The number of promoted electrons in boron trifluoride from energy bounds alone

Boron trifluoride, BF₃, is trigonal planar, in the yz plane with one bond along z. It has B–F = 1.31 Å. Ĥ is the Coulomb Hamiltonian of 10 electrons (22 more are frozen) in 8 orbitals: 4e′⁴ 1e″⁴ 1a₂′² of Hartree–Fock (RHF) in cc-pVDZ, and the span of their 3 most occupied MP2 natural virtuals. Its rounded integrals define a finite-basis problem, not the continuum one. Energies are in mEh, with totals counted from E(RHF) = −323.201 Eh. The Fock levels are 4e′ −696 (100% on F), 1e″ −682 (100% on F), 1a₂′ −657 (100% on F), 2a₂″ 614 and 5e′ 1011. Percentages are uncertified weights of orbitals on sets of like atoms and, below, of vectors in excitations i → a of the RHF determinant (only the largest are listed).

ψ is the lowest of 318 ¹A₁ states (in C₂v), and A is the number of promoted electrons, the total occupation of the orbitals that RHF leaves empty. Operators are projected on these states. Enclose ⟨A⟩ in ψ from the concavity of the lowest energy of Ĥ + λA, using a sharp floor under the second level and these trial states, found anew at each λ in fixed orbitals: Ritz vectors in the Hartree–Fock determinant's Krylov spaces. Bounds are rounded outwards. Widths are taken from the printed bounds; other table entries, intermediate steps and diagnostics use unrounded values.

As exceptions, the worked example's bounds on ⟨A⟩, its δ, each λ* and ratios quoted in the text come from the printed numbers. The Ritz bound U is rounded up, and Temple's L down.

The RHF value is 0. A's spectrum lies between A₋ = 0 and A₊ = 6. With ψ as a trial state, the lowest ¹A₁ level of Ĥ + λA obeys E₀(λ) ≤ E₀(0) + λ⟨A⟩. So ⟨A⟩ is enclosed by a Ritz bound U ≥ E₀(0) and Temple's L = E − σ²/(β − E) ≤ E₀(±λ), where E and σ are a trial state's mean energy and spread. β is the second level (at λ = 0, 88% 1e″ → 2a₂″) rounded down, and is proved by an untimed Cholesky factorization after lifting the lowest state. λ is in mEh.

Krylov 4 (4 functions) has U = −37.0486. At λ = 50, L = −35.72179 − 8.7374²/(985 + 35.72179) ≈ −35.7966, so ⟨A⟩ ≥ (−35.7966 + 37.0486)/50 ≈ 0.0250. At λ = −50, L = −38.47990 − 9.7120²/(881 + 38.47990) ≈ −38.5825, so ⟨A⟩ ≤ (−37.0486 + 38.5825)/50 ≈ 0.0307.
λ | E | σ | β | L | ⟨A⟩
−200 | −43.5428 | 11.6 | 724 | −43.7186 | ≤ 0.0334
−100 | −40.0286 | 10.3 | 829 | −40.1502 | ≤ 0.0311
−50 | −38.4799 | 9.71 | 881 | −38.5825 | ≤ 0.0307
−20 | −37.6079 | 9.40 | 912 | −37.7010 | ≤ 0.0327
−10 | −37.3262 | 9.30 | 923 | −37.4163 | ≤ 0.0368
0 | −37.0487 | 9.20 | 933 | −37.1360 | –
10 | −36.7753 | 9.10 | 943 | −36.8600 | ≥ 0.0188
20 | −36.5060 | 9.01 | 954 | −36.5881 | ≥ 0.0230
50 | −35.7218 | 8.74 | 985 | −35.7966 | ≥ 0.0250
100 | −34.4881 | 8.32 | 1037 | −34.5527 | ≥ 0.0249
200 | −32.2633 | 7.58 | 1140 | −32.3123 | ≥ 0.0236

Summed over excited states, the uncertified curvature −E₀″(0) is χ = 2×0.0847²/2434 (45% 4e′ 1e″ → 2a₂″ 5e′) + 2×0.0786²/2544 (56% 4e′² → 5e′²) + 2×0.125²/2679 (56% 4e′² → 5e′²) + 2×0.137²/2849 (64% 4e′² → 5e′²) + … ≈ 4.20×10⁻⁵. If the uncertainty δ = U − L(0) = 0.0874 and χ stayed constant, ±λ would give a width of 2δ/λ + χλ, which is least, 0.0054, at λ* = √(0.1748/(4.20×10⁻⁵)) ≈ 65. Of the actual 0.0057, rounding aside, about 42% comes from the errors of L, 37% from curvature and the rest from the error of U. Upper bounds E cannot replace L: doing so at λ = ±2 would claim [0.027499, 0.027583], and miss the true 0.027619.

For each trial space, trying round λ in a range set by λ*, the excitation gap and A's spread, and with the width in units of 0.0276, the distance from RHF's 0 to the uncertified true 0.0276:
trial | dimension | ms each | δ | λ* | best λ tried | lower | upper | width
RHF | 1 | <0.1 | 110 | 2300 | 5000, −500 | A₋ | 0.51 | 18
Krylov 2 | 2 | 1 | 4.8 | 480 | 500, −200 | 0.015 | 0.071 | 2.0
Krylov 4 | 4 | 1 | 0.087 | 65 | ±50 | 0.0250 | 0.0307 | 0.21
Krylov 6 | 6 | 2 | 0.0061 | 17 | ±20 | 0.0269 | 0.0284 | 0.054
Krylov 8 | 8 | 2 | 0.00015 | 2.7 | ±2 | 0.02750 | 0.02774 | 0.0087

From Krylov 4 to Krylov 8, δ shrinks 580-fold and the width 24-fold. Every other configuration has A ≥ 1, so the RHF determinant has a weight of at least 0.97226 in ψ. The largest changes of occupation from RHF are 4e′ −0.008, 1e″ −0.011, 1a₂′ −0.008, 2a₂″ +0.011 and 5e′ +0.017 (uncertified).

Varying B–F, with new orbitals, Krylov 8 gives:
B–F | RHF value | β − U | δ | λ | lower | upper
1.10 Å | 0 | 1069 | 0.00011 | ±2 | 0.02605 | 0.02624
1.31 Å | 0 | 970 | 0.00015 | ±2 | 0.02750 | 0.02774
1.50 Å | 0 | 949 | 0.00012 | ±2 | 0.02552 | 0.02574

So ⟨A⟩ is higher at 1.31 Å than at any other value shown.